Ternary alloy on the honeycomb lattice: how to share the energy among clusters

The infinite honeycomb lattice consists of the integer points (x, y) with x − y not divisible by 3, with metric R² = x² + xy + y². Each site holds an atom X, Y or Z. An X or Y has the energy −μ, and a pair of them has V, labelled by its symmetry class and species. Z has no energy.

class | R² | example | pairs per site
1 | 1 | (1,0) to (0,1) | 3/2

Bound the ground-state energy per site, E₀, for (V₁_XX, V₁_YY, V₁_XY, μ_X, μ_Y) = (3, 1, 3, 5, 3), (8, 4, −4, 3, 5) and (10, 5, 3, 8, 9).

With θ and P the fractions of sites and of ordered pairs that hold those species, the energy per site is E = (3/2)V₁_XX P₁_XX + (3/2)V₁_YY P₁_YY + 3V₁_XY P₁_XY − μ_X θ_X − μ_Y θ_Y. If a cluster's energy ε averages to E over its symmetry images, then E₀ ≥ min ε. Equal shares divide each coefficient by the number of such terms in the cluster. Optimized shares, from a linear program, move weight between terms that are congruent under the lattice's symmetries. Consistent marginals also allow differences of congruent products that are not in H, which average to zero too. Every bound is checked exactly on all states. The clusters need not be nested, and a site's letter also stands for its value.

sites | cluster | terms in θ_X, θ_Y, P₁_XX, P₁_YY, P₁_XY | states up to symmetry
2 | a (1,0), b (0,1) | 2, 2, 1, 1, 2 | 6
4 | a (1,−1), b (1,0), c (2,0), d (0,1) | 4, 4, 3, 3, 6 | 30
6 | a (1,0), b (2,0), c (0,1), d (2,1), e (0,2), f (1,2) | 6, 6, 6, 6, 12 | 92

The 2-site cluster can be checked by hand. The table below lists its states up to symmetry, with their sums of the terms in θ_X, θ_Y, P₁_XX, P₁_YY, P₁_XY, and their energies.
For (3, 1, 3, 5, 3), equal shares for (θ_X, θ_Y, P₁_XX, P₁_YY, P₁_XY) are (−5/2, −3/2, 9/2, 3/2, 9/2), which gives ε₁ ≥ −5/2.
For (8, 4, −4, 3, 5), equal shares are (−3/2, −5/2, 12, 6, −6), which gives ε₂ ≥ −10.
For (10, 5, 3, 8, 9), equal shares are (−4, −9/2, 15, 15/2, 9/2), which gives ε₃ ≥ −9/2.

ab | sums of its terms | 2ε₁ | 2ε₂ | 2ε₃
ZZ | 0, 0, 0, 0, 0 | 0 | 0 | 0
ZX | 1, 0, 0, 0, 0 | −5 | −3 | −8
ZY | 0, 1, 0, 0, 0 | −3 | −5 | −9
XX | 2, 0, 1, 0, 0 | −1 | 18 | 14
XY | 1, 1, 0, 0, 1 | 1 | −20 | −8
YY | 0, 2, 0, 1, 0 | −3 | 2 | −3

For (3, 1, 3, 5, 3), take species X where x − y ≡ 1 mod 3; otherwise species Z (2-site cell). Its moments (θ_X, θ_Y, P₁_XX, P₁_YY, P₁_XY) are (1/2, 0, 0, 0, 0), so E₀ ≤ −5/2. The table gives a lowest state of each cluster under equal shares, and its lower bounds. Gaps, in brackets, are relative to the ordering energy (a uniformly random configuration’s energy minus this one’s), −1 + 5/2 = 3/2. Consistent marginals gain nothing over optimized shares on these clusters. An entry “same” repeats the bound to its left.

sites | lowest state | equal | optimized
2 | ZX | −5/2 | same
4 | XZXX | −15/4 (83%) | −5/2
6 | ZXXZZX | −5/2 | same

So E₀ = −5/2. On 4 sites equal shares pick XZXX, which, averaged over the cluster's symmetries, gives ⟨bˣ⟩ = 0 but ⟨aˣ⟩ = 1 (aˣ is 1 if a holds X, and otherwise 0), although these are congruent.

For (8, 4, −4, 3, 5), take species Y where x − y ≡ 1 mod 3; otherwise species X (2-site cell). Its moments are (1/2, 1/2, 0, 0, 1/2), so E₀ ≤ −10. Gaps, in brackets, are relative to the ordering energy, −2 + 10 = 8. Consistent marginals gain nothing over optimized shares on these clusters.

sites | lowest state | equal | optimized
2 | XY | −10 | same
4 | YXYY | −21/2 (6.3%) | −10
6 | XYYXXY | −10 | same

So E₀ = −10. On 4 sites equal shares pick YXYY, which gives ⟨aˣbʸ⟩ = 0 but ⟨aʸbˣ⟩ = 1.

For (10, 5, 3, 8, 9), take species Y where x − y ≡ 2 mod 3; otherwise species Z (2-site cell). Its moments are (0, 1/2, 0, 0, 0), so E₀ ≤ −9/2. Gaps, in brackets, are relative to the ordering energy, −13/6 + 9/2 = 7/3. Consistent marginals gain nothing over optimized shares on these clusters.

sites | lowest state | equal | optimized
2 | ZY | −9/2 | same
4 | YZYY | −27/4 (96%) | −9/2
6 | ZYYZZY | −9/2 | same

So E₀ = −9/2. On 4 sites equal shares pick YZYY, which gives ⟨bʸ⟩ = 0 but ⟨aʸ⟩ = 1.

The linear programs for the two largest clusters took 0.05 s on 4 sites and 0.05 s on 6 sites.